Charge transfer with five strictly correlated electrons on 9 sites of a simple cubic lattice

A finite lattice model has five electrons, at most one per site. The sites are A (1,0,0), B (2,0,0), C (1,1,0), D (2,1,0), E (0,0,1), F (1,0,1), G (2,0,1), H (2,1,1), J (1,2,1). The screened pair energy 200 exp(−r/3)/r is rounded to w = 143, 88, 65, 51, 42, 36 at squared distances r² = 1, 2, 3, 4, 5, 6. For 0 ≤ x ≤ 0.6 the mean occupations are ρ = A 0.6, B 0.4, C 0.3 + x, D 0.2 + x, E 1 − x, F 0.9 − x, G 0.7 − x, H 0.5, J 0.4 + x. A plan is a mixture of configurations (lists of occupied sites) with these means, and V(x) is the least mean repulsion of any plan.

The pair energies are
    B   C   D  E   F   G   H  J
A 143 143  88 88 143  88  65 42
B      88 143 42  88 143  88 36
C         143 65  88  65  88 88
D             36  65  88 143 65
E                143  51  42 42
F                    143  88 51
G                        143 42
H                            88

Lower bounds. For a potential u on the sites, let c be the least of repulsion minus summed u over the 126 configurations. Averaging over a plan gives V(x) ≥ c + Σ u_i ρ_i(x), a line of slope u_C + u_D + u_J − u_E − u_F − u_G. Each u below is optimal at the stated x, and a configuration that attains c is in brackets.
1. At x = 0, u = (207, 155, 112, 100, 118, 303, 234, 161, 0) has c = 933 − 962 = −29 (ADEFG) and Σuρ = 874.8 − 443x, so V ≥ 845.8 − 443x.
2. At x = 0.6, u = (167, 106, 254, 225, 0, 116, 52, 153, 52) has c = 901 − 799 = 102 (ACDEH) and Σuρ = 501.9 + 363x, so V ≥ 603.9 + 363x.
3. Lines 1 and 2 cross at x ≈ 0.30, where u = (170, 77, 225, 150, 29, 162, 72, 118, 0) has c = 855 − 646 = 209 (ACDEG) and Σuρ = 514.5 + 112x, so V ≥ 723.5 + 112x.
4. Lines 1 and 3 cross at x ≈ 0.22, where u = (144, 51, 121, 43, 29, 214, 98, 89, 0) has c = 893 − 577 = 316 (ACFGJ) and Σuρ = 486.4 − 177x, so V ≥ 802.4 − 177x.
5. Lines 2 and 3 cross at x ≈ 0.48, where u = (167, 106, 222, 193, 0, 124, 60, 129, 20) has c = 901 − 711 = 190 (ACDEH) and Σuρ = 473.9 + 251x, so V ≥ 663.9 + 251x.
6. Lines 1 and 4 cross at x ≈ 0.16, where u = (216, 83, 161, 83, 101, 286, 171, 130, 0) has c = 953 − 894 = 59 (ACEFH) and Σuρ = 770.8 − 314x, so V ≥ 829.8 − 314x.
7. Lines 3 and 4 cross at x ≈ 0.27, where u = (167, 74, 190, 121, 29, 214, 89, 89, 0) has c = 916 − 692 = 224 (ACDFJ) and Σuρ = 539.4 − 21x, so V ≥ 763.4 − 21x.
8. Lines 3 and 5 cross at x ≈ 0.43, where u = (170, 109, 225, 173, 29, 153, 63, 109, 0) has c = 855 − 660 = 195 (ACDEG) and Σuρ = 513 + 153x, so V ≥ 708 + 153x.
9. Lines 2 and 5 cross at x ≈ 0.54, where u = (170, 109, 254, 225, 0, 124, 60, 161, 52) has c = 901 − 810 = 91 (ACDEH) and Σuρ = 521.7 + 347x, so V ≥ 612.7 + 347x.
10. Lines 1 and 6 cross at x ≈ 0.12, where u = (225, 106, 147, 100, 118, 303, 202, 161, 0) has c = 838 − 853 = −15 (ACEGH) and Σuρ = 854.1 − 376x, so V ≥ 839.1 − 376x.
11. Lines 3 and 8 cross at x ≈ 0.38, where u = (170, 86, 225, 150, 29, 153, 63, 109, 0) has c = 855 − 637 = 218 (ACDEG) and Σuρ = 499.2 + 130x, so V ≥ 717.2 + 130x.

Upper bounds. At both ends, and wherever the highest line changes, a plan attains it:
x = 0: 0.3 BCEFH + 0.2 AEFGH + 0.2 AEFGJ + 0.1 ADEFG + 0.1 ADEGJ + 0.1 BEFGJ costs 0.3·820 + 0.2·994 + 0.2·833 + 0.1·933 + 0.1·630 + 0.1·781 = 845.8.
Lines 1 and 10, x = 6.7/67 = 0.1: 0.4 BCEFH + 0.2 ADEGJ + 0.2 AEFGJ + 0.1 ADFGJ + 0.1 AEFGH costs 0.4·820 + 0.2·630 + 0.2·833 + 0.1·815 + 0.1·994 = 801.5.
Lines 10 and 6, x = 9.3/62 = 0.15: 0.4 BCEFH + 0.2 ADEGJ + 0.15 ADFGJ + 0.15 AEFGJ + 0.05 ACEGH + 0.05 AEFHJ costs 0.4·820 + 0.2·630 + 0.15·815 + 0.15·833 + 0.05·838 + 0.05·792 = 782.7.
Lines 6 and 4, x = 27.4/137 = 0.2: 0.4 BCEFH + 0.3 ADEGJ + 0.1 ACFGJ + 0.1 ADFGJ + 0.1 AEFHJ costs 0.4·820 + 0.3·630 + 0.1·893 + 0.1·815 + 0.1·792 = 767.
Lines 4 and 7, x = 39/156 = 0.25: 0.35 ADEGJ + 0.35 BCEFH + 0.15 ACFHJ + 0.1 ADFGJ + 0.05 BCEFJ costs 0.35·630 + 0.35·820 + 0.15·884 + 0.1·815 + 0.05·731 = 758.15.
Lines 7 and 3, x = 39.9/133 = 0.3: 0.4 ADEGJ + 0.3 BCEFH + 0.1 ACDFJ + 0.1 ACFHJ + 0.1 BCFHJ costs 0.4·630 + 0.3·820 + 0.1·916 + 0.1·884 + 0.1·791 = 757.1.
Lines 3 and 11, x = 6.3/18 = 0.35: 0.35 ADEGJ + 0.2 BCEFH + 0.2 BCFHJ + 0.15 ACDFJ + 0.05 ACDEH + 0.05 ACEHJ costs 0.35·630 + 0.2·820 + 0.2·791 + 0.15·916 + 0.05·901 + 0.05·751 = 762.7.
Lines 11 and 8, x = 9.2/23 = 0.4: 0.3 ADEGJ + 0.2 ACDFJ + 0.2 BCFHJ + 0.1 ACDEH + 0.1 BCEFH + 0.1 BCEHJ costs 0.3·630 + 0.2·916 + 0.2·791 + 0.1·901 + 0.1·820 + 0.1·667 = 769.2.
Lines 8 and 5, x = 44.1/98 = 0.45: 0.25 ADEGJ + 0.2 ACDFJ + 0.2 BCFHJ + 0.15 ACDEH + 0.15 BCEHJ + 0.05 BCDFJ costs 0.25·630 + 0.2·916 + 0.2·791 + 0.15·901 + 0.15·667 + 0.05·855 = 776.85.
Lines 5 and 9, x = 51.2/96 = 8/15: 7/30 BCEHJ + 0.2 ACDFJ + 1/6 ACDGJ + 1/6 ADEHJ + 2/15 BCDFJ + 1/15 ACDEH + 1/30 BCFHJ costs (7/30)·667 + 0.2·916 + (1/6)·852 + (1/6)·699 + (2/15)·855 + (1/15)·901 + (1/30)·791 = 23933/30.
Lines 9 and 2, x = 8.8/16 = 0.55: 0.25 BCEHJ + 0.2 ACDFJ + 0.15 ACDGJ + 0.15 ADEHJ + 0.15 BCDFJ + 0.05 ACDEH + 0.05 ACDHJ costs 0.25·667 + 0.2·916 + 0.15·852 + 0.15·699 + 0.15·855 + 0.05·901 + 0.05·953 = 803.55.
x = 0.6: 0.2 ACDHJ + 0.2 BCDFJ + 0.2 BCEHJ + 0.1 ACDEJ + 0.1 ACDFJ + 0.1 ACDGJ + 0.1 ADEHJ costs 0.2·953 + 0.2·855 + 0.2·667 + 0.1·800 + 0.1·916 + 0.1·852 + 0.1·699 = 821.7.
Mixing neighbouring plans attains it in between, so V is exact throughout. Its greatest sag below its end-to-end chord is 77.61, and relative to that the largest gap was 57% with 2 lines, 20% with 3, 8.5% with 4, 6.5% with 5, 4.6% with 6, 2.7% with 7, 2.1% with 8 or 9 and 0.65% with 10.

At a kink two potentials are optimal, so their difference stops a combination of counts n from fluctuating:
x | slope | in every optimal plan
0.1 | −443 → −376 | 35n(C) + 18n(A) − 32n(G) − 49n(B) = −14, and also n(AC) = 1
0.15 | −376 → −314 | 31n(C) + 17n(J) + 8n(A) − 6n(B) − 14n(GH) = 11, and also n(CJ) = 1
0.2 | −314 → −177 | 72n(J) + 40n(B) + 32n(CD) + 31n(H) − n(G) = 103, and also n(BJ) = 1
0.25 | −177 → −21 | 78n(D) + 69n(C) + 23n(AB) − 9n(G) = 92, and also n(CD) = 1
0.3 | −21 → 112 | 35n(C) + 29n(DH) + 3n(AB) − 17n(G) − 52n(F) = 15, and also n(DH) = 1
0.35 | 112 → 130 | n(B) − n(FGH) = −1
0.4 | 130 → 153 | n(BD) = 1
0.45 | 153 → 251 | 23n(DHJ) − 26n(EF) = 20
8/15 | 251 → 347 | 32n(EFG) + 29n(AB) = 61
0.55 | 347 → 363 | 8n(FGH) + 3n(AB) = 11
For any bias b between −177 and −21, V(x) − bx is least at x = 0.25.